Masses 1, 1, 1 and 5 with charges 2, 2, 3 and 1 in a 2D trap, at coupling 0.2

In the 2D continuum (ħ = 1), with no exchange symmetry imposed,
H = p₁²/2 + p₂²/2 + p₃²/2 + p₄²/10 + r₁² + r₂² + 3r₃²/2 + r₄²/2 + 0.8/r₁₂ + 1.2/r₁₃ + 0.4/r₁₄ + 1.2/r₂₃ + 0.4/r₂₄ + 0.6/r₃₄.
Bound the lowest energy E.

Final and intermediate bounds are rounded outwards (lower ones down, upper ones up), with their coefficients rounded in the safe direction. Gaps come from the printed bounds.

1. No repulsion. Dropping the positive repulsion leaves independent oscillators, so E ≥ (√2 + √2 + √3 + √5/5) ≥ 5.007.

2. Tangents. By convexity in r², g/r ≥ 3g/(2d) − gr²/(2d³):
d = 1.5: 0.8/r₁₂ ≥ 0.8 − 0.238r₁₂²/2
d = 1.4: 1.2/r₁₃ ≥ 1.2857 − 0.438r₁₃²/2
d = 1.4: 0.4/r₁₄ ≥ 0.4285 − 0.146r₁₄²/2
d = 1.4: 1.2/r₂₃ ≥ 1.2857 − 0.438r₂₃²/2
d = 1.4: 0.4/r₂₄ ≥ 0.4285 − 0.146r₂₄²/2
d = 1.3: 0.6/r₃₄ ≥ 0.6923 − 0.274r₃₄²/2
The potential is then at least 4.9207 + Σ Kᵢⱼrᵢ·rⱼ/2, with K = [1.178, 0.238, 0.438, 0.146; 0.238, 1.178, 0.438, 0.146; 0.438, 0.438, 1.85, 0.274; 0.146, 0.146, 0.274, 0.434].

3. A sum of squares. For symmetric B and the mass matrix M, Σ ‖(∇ⱼ + (Br)ⱼ)ψ‖²/(2mⱼ) ≥ 0 says that the kinetic energy plus r·BM⁻¹Br/2 is at least Σ Bᵢᵢ/mᵢ. B = [1.05, 0.1, 0.18, 0.08; 0.1, 1.05, 0.18, 0.08; 0.18, 0.18, 1.32, 0.15; 0.08, 0.08, 0.15, 1.35] leaves
K − BM⁻¹B = [0.03182, −0.00568, −0.009, 0.0054; −0.00568, 0.03182, −0.009, 0.0054; −0.009, −0.009, 0.0383, 0.0067; 0.0054, 0.0054, 0.0067, 0.0342],
which is diagonally dominant, hence nonnegative. Dropping it, E ≥ 4.9207 + (1.05 + 1.05 + 1.32 + 1.35/5) ≥ 8.610.

4. A Gaussian trial state. In exp(−r·Cr/20), ⟨pᵢ²⟩ = Cᵢᵢ/10, and each Cartesian component has the covariance 5C⁻¹. A component of rᵢⱼ has the variance σ² = 5(C⁻¹ᵢᵢ + C⁻¹ⱼⱼ − 2C⁻¹ᵢⱼ), and ⟨1/rᵢⱼ⟩ = √(π/2)/σ. Take C = [9, 2, 2, 1; 2, 9, 2, 1; 2, 2, 12, 2; 1, 1, 2, 10], whose leading minors are 9, 77, 868, 8316, with C⁻¹ = [1000, −188, −126, −56; −188, 1000, −126, −56; −126, −126, 756, −126; −56, −56, −126, 868]/8316.
Kinetic energy: 0.05(9 + 9 + 12 + 10/5) = 1.6
Trap: 5(2·1000 + 2·1000 + 3·756 + 868)/8316 ≤ 4.2906
Repulsion: √(831.6π)·(0.8/√2376 + 1.2/√2008 + 0.4/√1980 + 1.2/√2008 + 0.4/√1980 + 0.6/√1876) ≤ 5.2035
So E ≤ 1.6 + 4.2906 + 5.2035 ≤ 11.095.

Result: 8.610 ≤ E ≤ 11.095. The gap is 40.8% of the trial energy's rise above step 1, 6.088.

Second case. With no exchange symmetry imposed,
H = p₁²/2 + p₂²/2 + p₃²/2 + p₄²/10 + r₁² + r₂² + 3r₃²/2 + r₄²/2 + 2/r₁₂ + 3/r₁₃ + 1/r₁₄ + 3/r₂₃ + 1/r₂₄ + 1.5/r₃₄.

1. No repulsion. Dropping the positive repulsion leaves independent oscillators, so E ≥ (√2 + √2 + √3 + √5/5) ≥ 5.00.

2. Tangents. By convexity in r², g/r ≥ 3g/(2d) − gr²/(2d³):
d = 1.7: 2/r₁₂ ≥ 1.764 − 0.408r₁₂²/2
d = 1.7: 3/r₁₃ ≥ 2.647 − 0.611r₁₃²/2
d = 1.7: 1/r₁₄ ≥ 0.882 − 0.204r₁₄²/2
d = 1.7: 3/r₂₃ ≥ 2.647 − 0.611r₂₃²/2
d = 2: 1/r₂₄ ≥ 0.75 − 0.125r₂₄²/2
d = 1.6: 1.5/r₃₄ ≥ 1.406 − 0.367r₃₄²/2
The potential is then at least 10.096 + Σ Kᵢⱼrᵢ·rⱼ/2, with K = [0.777, 0.408, 0.611, 0.204; 0.408, 0.856, 0.611, 0.125; 0.611, 0.611, 1.411, 0.367; 0.204, 0.125, 0.367, 0.304].

3. A sum of squares. B = [0.79, 0.2, 0.29, 0.13; 0.2, 0.85, 0.28, 0.03; 0.29, 0.28, 1.1, 0.25; 0.13, 0.03, 0.25, 1.02] leaves
K − BM⁻¹B = [0.02542, −0.00198, 0.0004, −0.00372; −0.00198, 0.01492, 0.0055, −0.00262; 0.0004, 0.0055, 0.026, −0.0051; −0.00372, −0.00262, −0.0051, 0.01562],
which is diagonally dominant, hence nonnegative. Dropping it, E ≥ 10.096 + (0.79 + 0.85 + 1.1 + 1.02/5) = 13.04.

4. A Gaussian trial state. Take C = [7, 2, 3, 1; 2, 7, 3, 1; 3, 3, 10, 2; 1, 1, 2, 6], whose leading minors are 7, 45, 360, 2000, with C⁻¹ = [340, −60, −80, −20; −60, 340, −80, −20; −80, −80, 260, −60; −20, −20, −60, 360]/2000.
Kinetic energy: 0.05(7 + 7 + 10 + 6/5) = 1.26
Trap: 5(2·340 + 2·340 + 3·260 + 360)/2000 = 6.25
Repulsion: √(200π)·(2/√800 + 3/√760 + 1/√740 + 3/√760 + 1/√740 + 1.5/√740) ≤ 10.454
So E ≤ 1.26 + 6.25 + 10.454 ≤ 17.97.

Result: 13.04 ≤ E ≤ 17.97. The gap is 38.0% of the trial energy's rise above step 1, 12.97.